Casimir bounds for Ni₈Cr₂ as a 10-site fragment of the face-centred cubic lattice

Sites 1…6, 8, 10 are Ni²⁺ (s = 1); sites 7, 9 are Cr³⁺ (s = 3/2). H = Σ J Sᵢ·Sⱼ over 15 bonds (model values, cm⁻¹):
J = 12 on 5–7, 5–9, 6–7, 6–9
J = 10 on 1–2, 2–5, 2–6, 3–5, 4–6, 5–8, 6–10, 7–9
J = 8 on 2–7, 3–8, 4–10
Bound E₀, the lowest of its 104,976 energies, by splitting H into solvable pieces.

Bounds are rounded outwards (lower ones down, upper ones up). Gaps, the slack and its shares come from the printed numbers.

If H is a sum of pieces, E₀ is at least the sum of their lowest eigenvalues. S(A) sums the spins on the sites A, so S(A)² = Σ s(s+1) + 2Σ Sᵢ·Sⱼ. Two such spins of sizes a and b, coupled to c (written a ⊗ b → c), have S(A)·S(B) = [c(c+1) − a(a+1) − b(b+1)]/2. Images are under the 8 symmetries generated by (4 10) and (3 4)(5 6)(8 10).

Minimizing each bond, E₀ ≥ −7×10×1×(1 + 1) − 8×1×(3/2 + 1) − 2×8×1×(1 + 1) − 4×12×1×(3/2 + 1) − 10×(3/2)×(3/2 + 1) = −349.5. That would need S₅·S(2,3,7,8,9) = −3×2 − 2×2.5 = −11, below its minimum −7.

A star is a site with some of its neighbours. A linear program shares the couplings among stars:
  8 S₂·S(1,5,6,7) ≥ −8×1×(9/2 + 1) = −44
  6 S₅·S(3,7,8,9) ≥ −6×1×(5 + 1) = −36; likewise S₆·S(4,7,9,10)
  S₅·S(2,7,9) ≥ −1×(4 + 1) = −5; likewise S₆·S(2,7,9)
  5 S₇·S(5,6,9) ≥ −5×(3/2)×(7/2 + 1) = −33.75
  5 S₉·S(5,6,7) ≥ −5×(3/2)×(7/2 + 1) = −33.75
  S₂·S(1,5) ≥ −1×(2 + 1) = −3; likewise S₂·S(1,6)
  4 S₃·S(5,8) ≥ −4×1×(2 + 1) = −12; likewise S₄·S(6,10), S₈·S(3,5) and S₁₀·S(4,6)
Pairs in several pieces get their full J: 8 + 2×1 = 10 on 1–2, 2–5; 6 + 4 = 10 on 3–5; 2×4 = 8 on 3–8; 6 + 5 + 1 = 12 on 5–7, 5–9; 2×5 = 10 on 7–9 (and pairs equivalent by symmetry). So E₀ ≥ −44 − 2×36 − 2×5 − 33.75 − 33.75 − 2×3 − 4×12 = −247.5. No weights do better: ⟨Sᵢ·Sⱼ⟩ = −2 on 1–2, 3–8, 4–10, 5–7, 5–9, 6–7, 6–9; −1 on 2–5, 2–6, 3–5, 4–6, 5–8, 6–10; −1.5 on 2–7; −2.75 on 7–9 obeys all such inequalities at this energy. But it makes S(5,7,9)² = 9.5 + 2×(−2×2 − 2.75) = −4, below its minimum 0.

Adding triangles:
  2 S₅·S(3,7,8,9) ≥ −2×1×(5 + 1) = −12; likewise S₆·S(4,7,9,10)
  S₅·S(2,7,9) ≥ −1×(4 + 1) = −5; likewise S₆·S(2,7,9)
  5 S₂·S(1,5) ≥ −5×1×(2 + 1) = −15; likewise S₂·S(1,6)
  2 S(2,5,7)² ≥ 2×(1/2)×(3/2) = 1.5; likewise S(2,6,7)²
  4 S(3,5,8)² ≥ 0; likewise S(4,6,10)²
  2.5 S(5,7,9)² ≥ 0; likewise S(6,7,9)²
  4 S₉·S(5,6) ≥ −4×(3/2)×(2 + 1) = −18
Pairs in several pieces get their full J: 2×5 = 10 on 1–2, 7–9; 5 + 4 + 1 = 10 on 2–5; 2×4 = 8 on 2–7; 8 + 2 = 10 on 3–5; 5 + 4 + 2 + 1 = 12 on 5–7, 5–9 (and pairs equivalent by symmetry). Subtract the squares' s(s+1) terms, 37×2 + 14×3.75 = 126.5. So E₀ ≥ −2×12 − 2×5 − 2×15 + 2×1.5 − 18 − 126.5 = −205.5. Bicliques such as S(2,9)·S(5,6,7) gain nothing.

S(A)², S(B)² and S(A)·S(B) commute, so mixed pieces are solvable too, bonded or not:
  10 S₅·S(2,3,7,8,9) + (32/21) S(2,3,7,8,9)² is least at 1 ⊗ 3 → 2: 10×(−4) + (32/21)×12 = −152/7 [2 images]
  −(64/21) S(3,8)·S(2,7,9) + (52/21) S(3,8)² + (10/21) S(2,7,9)² is least at 2 ⊗ 4 → 6: −(64/21)×8 + (52/21)×6 + (10/21)×20 = 0 [2 images]
  S(5,6,7,9)² ≥ 0
  10 S₁·S₂ ≥ −10×1×(1 + 1) = −20
  −8 S₂·S₉ ≥ −8×1×(3/2) = −12
  −2 S₅·S₆ ≥ −2×1×1 = −2
Pairs in several pieces get their full J: 64/21 − 64/21 = 0 on 2–3, 3–7, 3–9; 2×64/21 + 2×20/21 = 8 on 2–7; 2×64/21 + 2×20/21 − 8 = 0 on 2–9; 104/21 + 64/21 = 8 on 3–8; 2 − 2 = 0 on 5–6; 10 + 2 = 12 on 5–7, 5–9; 2×64/21 + 2 + 2×20/21 = 10 on 7–9 (and pairs equivalent by symmetry). Subtract the squares' s(s+1) terms, 22×2 + 10×(15/4) = 163/2. So E₀ ≥ −2×152/7 − 20 − 12 − 2 − 163/2 = −2225/14.

Any state's mean energy bounds E₀ from above. A collinear state with 2, 3, 4, 7, 8, 9, 10 down frustrates 2–7, 3–8, 4–10, 7–9 and gives −4×18 − 7×10 + 2×8 + 12 + 22.5 = −91.5. In a coupled state Sᵢ acts as gᵢS(A) (projection theorem), with g = 1 at first. Joining A to B adds the energy K times the product S(A)·S(B), where K = Σ J gᵢgⱼ over the bonds between them:
  Align S(2,9) to 5/2: g = 2/5 for s = 1 and 3/5 for s = 3/2.
  Align S(5,6) to 2: g = 1/2.
  S(5,6) with S₇, 2 ⊗ 3/2 → 3/2: product (3.75 − 6 − 3.75)/2 = −3, K = 2×12×(1/2) = 12, energy −36; g scales by (6 − 3)/3.75 = 4/5 and 1/5.
  S₃ with S₈, 1 ⊗ 1 → 0: product (0 − 2 − 2)/2 = −2, K = 8, energy −16.
  S₄ with S₁₀, 1 ⊗ 1 → 0: product (0 − 2 − 2)/2 = −2, K = 8, energy −16.
  S(2,9) with S(5,6,7), 5/2 ⊗ 3/2 → 1: product (2 − 8.75 − 3.75)/2 = −5.25, K = 2×10×(2/5)×(2/5) + 8×(1/5)×(2/5) + 2×12×(2/5)×(3/5) + 10×(1/5)×(3/5) = 10.8, energy −56.7; g scales by (8.75 − 5.25)/2 = 7/4 and −3/4.
  S₁ with S(2,5,6,7,9), 1 ⊗ 1 → 0: product (0 − 2 − 2)/2 = −2, K = 10×(7/10) = 7, energy −14.
So E₀ ≤ −36 − 2×16 − 56.7 − 14 = −138.7, with S = 0.

method | certified E₀ | relative gap to −143.97
15 bonds | ≥ −349.50 | 143%
+ 82 stars | ≥ −247.50 | 72%
+ 6 triangles | ≥ −205.50 | 43%
+ 7 bicliques | ≥ −205.50 | 43%
8 pieces as above | ≥ −158.93 | 10%
best mixed pieces found (0.5 s) | ≥ −156.73 | 8.9%
SDP, ⟨O†O⟩ ≥ 0 for O linear in the spins (19 moments, <0.1 s) | ≥ −201.75 | 40%
SDP, O quadratic (304 moments, 0.2 s) | ≥ −147.92 | 2.7%
collinear | ≤ −91.50 | 36%
coupled | ≤ −138.70 | 3.7%
matrix-product state (31 multiplets kept, S = 2, 1 s) | ≤ −143.97 | 0

Uncertified ⟨Sᵢ·Sⱼ⟩, averaged over images, in the matrix-product state (coupled state in brackets): −1.61 (−1.40) on 1–2, −0.80 (−0.84) on 2–5, −0.47 (−0.42) on 2–7, −0.64 (0.00) on 3–5, −1.00 (−2.00) on 3–8, −0.91 (−1.50) on 5–7, −1.50 (−1.26) on 5–9, −0.87 (−0.63) on 7–9. The last split's slack, −143.97 + 158.93 = 14.96, divides among its pieces by how far their means in that state (from unrounded correlations) exceed their minima:
piece | mean | minimum | share with images
−(64/21) S(3,8)·S(2,7,9) + (52/21) S(3,8)² + (10/21) S(2,7,9)² | 2.2 | 0 | 29%
10 S₁·S₂ | −16.14 | −20 | 26%
10 S₅·S(2,3,7,8,9) + (32/21) S(2,3,7,8,9)² | −20.04 | −152/7 | 22%
S(5,6,7,9)² | 1.97 | 0 | 13%
−8 S₂·S₉ | −10.8 | −12 | 8%
−2 S₅·S₆ | −1.83 | −2 | 1%
Rounding makes the shares total 99%.